Uncertainty principles compared for a cubic-plus-quartic potential in two dimensions

A particle in two dimensions has H = −∇² + V with V = r⁴/4 + r³/2 (ħ²/2m = 1). E₀ is its lowest energy. Find which inequalities for the kinetic energy T bound E₀, and how well.

Bounds are rounded outwards (lower ones down, upper ones up). Gaps and percentages come from the rounded numbers as printed.

The ground state has no node, so work among radial states. Here ∇²ψ = ψ″ + ψ′/r, with weight r.

The radial field r^q has divergence (q + 1)r^(q − 1), so Cauchy–Schwarz gives 4T⟨r^(2q)⟩ ≥ (q + 1)²⟨r^(q − 1)⟩². The power means ⟨r^k⟩^(1/k) grow with k.

Hardy, q = −1. T ≥ 0, so H ≥ U = r⁴/4 + r³/2, and
  U = r⁴/4 + r³/2 ≥ 0
gives E₀ ≥ 0.

Coulomb, q = 0. With s = 1/⟨1/r⟩, T ≥ 1/(4s²), while ⟨r⁴⟩ ≥ s⁴ and ⟨r³⟩ ≥ s³. So ⟨H⟩ ≥ F = s⁴/4 + s³/2 + 1/(4s²), and
  s²(F − 1105/1536) = s⁶/4 + s⁵/2 − 1105s²/1536 + 1/4 = (s − 3/4)²(s⁴/4 + 7s³/8 + 75s²/64 + 81s/64 + 295/768) + (139/1024)(s − 1/2)² ≥ 0
gives E₀ ≥ 1105/1536 > 0.71.

Heisenberg, q = 1. With s = √⟨r²⟩, T ≥ 1/s², while ⟨r⁴⟩ ≥ s⁴ and ⟨r³⟩ ≥ s³. So ⟨H⟩ ≥ F = s⁴/4 + s³/2 + 1/s², and
  s²(F − 347/200) = s⁶/4 + s⁵/2 − 347s²/200 + 1 = s(s − 19/20)²(s³/4 + 39s²/40 + 2603s/1600 + 17689/8000) + (127729/128000)(s − 1)² + 721s/3200000 + 271/128000 ≥ 0
gives E₀ ≥ 347/200 > 1.73.

Upper bound. The mean energy of any trial state is at least E₀. The state ψ = e^(−a²r²/2) has ⟨rⁿ⁺²⟩/⟨rⁿ⟩ = (n + 2)/(2a²) and ⟨r⟩ = √π/(2a), and kinetic energy a². So ⟨H⟩ = a² + 1/(2a⁴) + 3√π/(8a³), which has a minimum near a = 1.13, and a = 7/6 gives E₀ ≤ 49/36 + 648/2401 + 81√π/343 < 2.05.

So 1.73 ≤ E₀ ≤ 2.05, a gap of 16% of the zero-point energy. Numerically (uncertified) E₀ ≈ 2.027. On the same scale the lower bounds 0.00, 0.71 and 1.73 miss it by 100%, 65% and 15%, and the upper by 1.1%.